Exactly solvable pieces for the spin-2 Heisenberg model on a planar tiling (4³; 4⁴; 4⁶), J = (1, 1, 1)

Spins 2 sit on an infinite planar tiling with the polygons (4³; 4⁴; 4⁶) around its vertices. Its 2D cell has twelve sites (A, B1 to B6, C1 to C3, D1, D2), and D2(1,−1) is D2 shifted by (1,−1) cells. Each cell's 24 bonds form three symmetry classes:
class 1, J₁ = 1: B1–D1, B2–D1, B3–D1, B4–D2, B5–D2(1,−1), B6–D2 (making three-arm stars)
class 2, J₂ = 1: B1–C1, B1–C2, B2–C1, B2–C3, B3–C2, B3–C3, B4–C1, B4–C2(−1,1), B5–C2, B5–C3(0,−1), B6–C1, B6–C3(−1,0) (making a connected net)
class 3, J₃ = 1: A–B1, A–B2(0,−1), A–B3(−1,0), A–B4(0,−1), A–B5, A–B6 (making six-arm stars)
H = Σ J Sᵢ·Sⱼ counts each bond once, with ħ = 1. Bound the ground-state energy per site, e.

Decimal bounds are rounded outwards (lower ones down, upper ones up). Gaps and percentages come from the printed numbers.

Let cₖ be the mean of ⟨S·S⟩ over class k. The classes have 1/2, 1 and 1/2 bonds per site, so e = (1/2)c₁ + c₂ + (1/2)c₃. An operator inequality on a small piece, averaged over its symmetry copies, constrains c₁, c₂ and c₃ in any state. Minimizing e under such constraints gives a lower bound. A piece's sites are numbered as listed, and a sum of spins shares its letter with its quantum number.

Single bonds allow −6 ≤ c₁, c₂, c₃ ≤ 4, so e ≥ −12, with the optimum c = (−6, −6, −6).

Stars.
(a) On the four-arm star {B1, A, C1, C2, D1}, K = S₂+S₃+S₄+S₅ and T = S₁+K give S₁·K = (1/2)T(T+1) − (1/2)K(K+1) − 3, with minimum −18 at (K, T) = (8, 6) (next −16 at (7, 5), then −14 at (6, 4)). Its bonds 1–5 (class 1), 1–3, 1–4 (class 2) and 1–2 (class 3) give c₁ + 2c₂ + c₃ ≥ −18, which the last optimum's −24 violates.
By (a), e = (1/2)(c₁ + 2c₂ + c₃) ≥ −9, now at c = (−14/3, −9/2, −13/3).

Complete multipartite pieces.
(b) On the square {A, C1, B1, B6} (opposite corners first), K = S₁+S₂, L = S₃+S₄ and T = K+L give K·L = (1/2)T(T+1) − (1/2)L(L+1) − (1/2)K(K+1), with minimum −20 at (K, L, T) = (4, 4, 0) (next −19 at (4, 4, 1)). Its bonds 2–3, 2–4 (class 2) and 1–3, 1–4 (class 3) give 2c₂ + 2c₃ ≥ −20, which the last optimum's −53/3 satisfies.
They gain nothing, as c = (−14/3, −9/2, −13/3) still satisfies both inequalities kept for these pieces. The other is 2c₁ + 2c₂ ≥ −20, from equal weights on the square {B1, B2, C1, D1} (opposite corners first).

Trial states give upper bounds.
Put B1, B2, B3, B4, B5 and B6 down and A, C1, C2, C3, D1 and D2 up in every cell. Then 6 of 6, 12 of 12 and 6 of 6 bonds are antiparallel, so c = (−4, −4, −4) and e ≤ −8.
On each antiparallel bond, with i up and j down, now apply exp(−2iθ SˣᵢSʸⱼ), and write s = sin θ, u = cos θ. These gates commute, and a partner of spin S shortens a site's mean spin by u^(2S). Summing 2S over a site's partners gives m = 24 (A), 16 (B1, B2, B3, B4, B5, B6, C1, C2, C3) and 12 (D1, D2). With g = uᵐ⁻¹, a gated bond's ⟨S·S⟩ is multiplied by gᵢgⱼ + s(gᵢ + gⱼ):
  c₁ = −4u²⁶ − 4su¹¹ − 4su¹⁵
  c₂ = −4u³⁰ − 8su¹⁵
  c₃ = −4u³⁸ − 4su¹⁵ − 4su²³
At s = 0.06, c ≈ (−4.2857, −4.2565, −4.1989) and e ≤ −8.4988.

Each row keeps the pieces above it, except in the last column. Gaps run from the exact fractions above to the −8.4988 of the gated state, relative to its magnitude.
pieces added | inequalities kept for these pieces (the strongest for each left side) | e ≥ | gap | e ≥ from these and single bonds
single bonds | 6 | −12.0000 | 41% | −12.0000
stars | 10 | −9.0000 | 5.9% | −9.0000
complete multipartite pieces | 2 | −9.0000 | 5.9% | −10.0000
The last column also rests on:
  for complete multipartite pieces, e = (1/4)(2c₂ + 2c₃) + (1/4)(2c₁ + 2c₂) ≥ −5 − 5 = −10
Of the inequalities kept in all rows together, nine aren't printed above, as no bound in the table needs them.

So −9.0000 ≤ e ≤ −8.4988. With e ≤ −8.4988, single bonds and the lettered inequalities force c₁ ≤ −0.997; c₂ ≤ −2.498; c₃ ≤ 1.003.